Local energies for the four-state quantum Potts model on a triangle with a tail

The bonds ⟨ij⟩ are 1–2, 1–3, 2–3, 3–4. Each site has one of four colours. A bond with equal colours has energy J, and each change of one site's colour has amplitude −h. Enclose the lowest eigenvalue E₀ for
  (a) J = −2; h = 3
  (b) J = −1; h = 1

Bounds are rounded outwards (lower ones down, upper ones up). Percentages come from the rounded numbers as printed.

(a) No off-diagonal element is positive, so by Perron–Frobenius some ground state is nonnegative and has every symmetry. Up to the site permutation (1 2), and renaming the colours, the amplitudes (with their weights) are ψ₁ on AAAA (4), ψ₂ on AAAB (12), ψ₃ on AABA (12), ψ₄ on AABB (12), ψ₅ on AABC (24), ψ₆ on ABAA (24), ψ₇ on ABAB (24), ψ₈ on ABAC (48), ψ₉ on ABCA (48), ψ₁₀ on ABCC (24), ψ₁₁ on ABCD (24). The weight w counts the configurations that share an amplitude. H is symmetric for the squared norm Σ wψ², and ⟨H⟩ = Σ wψ(Hψ)/Σ wψ². On the amplitudes, H acts as
  (Hψ)₁ = −8ψ₁ − 9ψ₂ − 9ψ₃ − 18ψ₆
  (Hψ)₂ = −3ψ₁ − 12ψ₂ − 3ψ₄ − 6ψ₅ − 6ψ₇ − 12ψ₈
  (Hψ)₃ = −3ψ₁ − 8ψ₃ − 3ψ₄ − 6ψ₅ − 6ψ₇ − 12ψ₉
  (Hψ)₄ = −3ψ₂ − 3ψ₃ − 4ψ₄ − 12ψ₅ − 6ψ₆ − 12ψ₁₀
  (Hψ)₅ = −3ψ₂ − 3ψ₃ − 6ψ₄ − 8ψ₅ − 6ψ₈ − 6ψ₉ − 6ψ₁₁
  (Hψ)₆ = −3ψ₁ − 3ψ₄ − 10ψ₆ − 6ψ₇ − 6ψ₈ − 6ψ₉ − 6ψ₁₀
  (Hψ)₇ = −3ψ₂ − 3ψ₃ − 6ψ₆ − 2ψ₇ − 12ψ₈ − 12ψ₉
  (Hψ)₈ = −3ψ₂ − 3ψ₅ − 3ψ₆ − 6ψ₇ − 11ψ₈ − 3ψ₉ − 3ψ₁₀ − 6ψ₁₁
  (Hψ)₉ = −3ψ₃ − 3ψ₅ − 3ψ₆ − 6ψ₇ − 3ψ₈ − 9ψ₉ − 3ψ₁₀ − 6ψ₁₁
  (Hψ)₁₀ = −6ψ₄ − 6ψ₆ − 6ψ₈ − 6ψ₉ − 8ψ₁₀ − 6ψ₁₁
  (Hψ)₁₁ = −6ψ₅ − 12ψ₈ − 12ψ₉ − 6ψ₁₀
The row sums are −44, −42, −38, −40, −38, −40, −38, −38, −36, −38, −36, so E₀ ≥ −44 (Gershgorin).

For any positive ψ, the lowest level is a weighted average of the entry-by-entry ratios Hψ/ψ, as the overlap of ψ with that nonnegative ground state shows. So the least ratio is a lower bound (Barta), while ⟨H⟩ is an upper bound. ψ = (6, 5, 4, 5, 4, 5, 4, 4, 4, 5, 4) gives Hψ = (−219, −189, −161, −185, −161, −185, −161, −161, −150, −172, −150), with ratios −36.5, −37.8, −40.25, −37, −40.25, −37, −40.25, −40.25, −37.5, −34.4, −37.5. The least gives E₀ ≥ −161/4 = −40.25, and ⟨H⟩ = (−5256 − 11340 − 7728 − 11100 − 15456 − 22200 − 15456 − 30912 − 28800 − 20640 − 14400)/(144 + 300 + 192 + 300 + 384 + 600 + 384 + 768 + 768 + 600 + 384) = −7637/201 ≤ −37.9950.

ψ = (16, 15, 12, 13, 12, 13, 12, 12, 11, 12, 11) gives Hψ = (−605, −555, −459, −499, −459, −499, −459, −459, −420, −456, −420), with ratios of about −37.81, −37, −38.25, −38.38, −38.25, −38.38, −38.25, −38.25, −38.18, −38, −38.18. The least gives E₀ ≥ −499/13 ≥ −38.3847, and ⟨H⟩ = (−38720 − 99900 − 66096 − 77844 − 132192 − 155688 − 132192 − 264384 − 221760 − 131328 − 110880)/(1024 + 2700 + 1728 + 2028 + 3456 + 4056 + 3456 + 6912 + 5808 + 3456 + 2904) ≤ −38.1311.

Hence −38.3847 ≤ E₀ ≤ −38.1311, a gap of 0.84% of the trial energy's depth below the best unsymmetrized configuration (at −8). Numerically (uncertified) E₀ ≈ −38.1353, so the lower bound has 98% of the slack.

(b) Now
  (Hψ)₁ = −4ψ₁ − 3ψ₂ − 3ψ₃ − 6ψ₆
  (Hψ)₂ = −ψ₁ − 5ψ₂ − ψ₄ − 2ψ₅ − 2ψ₇ − 4ψ₈
  (Hψ)₃ = −ψ₁ − 3ψ₃ − ψ₄ − 2ψ₅ − 2ψ₇ − 4ψ₉
  (Hψ)₄ = −ψ₂ − ψ₃ − 2ψ₄ − 4ψ₅ − 2ψ₆ − 4ψ₁₀
  (Hψ)₅ = −ψ₂ − ψ₃ − 2ψ₄ − 3ψ₅ − 2ψ₈ − 2ψ₉ − 2ψ₁₁
  (Hψ)₆ = −ψ₁ − ψ₄ − 4ψ₆ − 2ψ₇ − 2ψ₈ − 2ψ₉ − 2ψ₁₀
  (Hψ)₇ = −ψ₂ − ψ₃ − 2ψ₆ − ψ₇ − 4ψ₈ − 4ψ₉
  (Hψ)₈ = −ψ₂ − ψ₅ − ψ₆ − 2ψ₇ − 4ψ₈ − ψ₉ − ψ₁₀ − 2ψ₁₁
  (Hψ)₉ = −ψ₃ − ψ₅ − ψ₆ − 2ψ₇ − ψ₈ − 3ψ₉ − ψ₁₀ − 2ψ₁₁
  (Hψ)₁₀ = −2ψ₄ − 2ψ₆ − 2ψ₈ − 2ψ₉ − 3ψ₁₀ − 2ψ₁₁
  (Hψ)₁₁ = −2ψ₅ − 4ψ₈ − 4ψ₉ − 2ψ₁₀
The row sums are −16, −15, −13, −14, −13, −14, −13, −13, −12, −13, −12, so E₀ ≥ −16.

ψ = (6, 5, 4, 5, 4, 5, 4, 4, 4, 5, 4) gives Hψ = (−81, −68, −55, −65, −55, −65, −55, −55, −50, −59, −50), with ratios −13.5, −13.6, −13.75, −13, −13.75, −13, −13.75, −13.75, −12.5, −11.8, −12.5. The least gives E₀ ≥ −55/4 = −13.75, and ⟨H⟩ = (−1944 − 4080 − 2640 − 3900 − 5280 − 7800 − 5280 − 10560 − 9600 − 7080 − 4800)/(144 + 300 + 192 + 300 + 384 + 600 + 384 + 768 + 768 + 600 + 384) = −1749/134 ≤ −13.0522.

ψ = (12, 11, 8, 9, 8, 9, 8, 8, 7, 8, 7) gives Hψ = (−159, −140, −105, −119, −105, −119, −105, −105, −92, −104, −92), with ratios of about −13.25, −12.73, −13.125, −13.22, −13.125, −13.22, −13.125, −13.125, −13.14, −13, −13.14. The least gives E₀ ≥ −53/4 = −13.25, and ⟨H⟩ = (−7632 − 18480 − 10080 − 12852 − 20160 − 25704 − 20160 − 40320 − 30912 − 19968 − 15456)/(576 + 1452 + 768 + 972 + 1536 + 1944 + 1536 + 3072 + 2352 + 1536 + 1176) = −6159/470 ≤ −13.1042.

Hence −13.25 ≤ E₀ ≤ −13.1042, a gap of 1.6% of the trial energy's depth below the best unsymmetrized configuration (at −4). Numerically E₀ ≈ −13.1061, so the lower bound has 99% of the slack.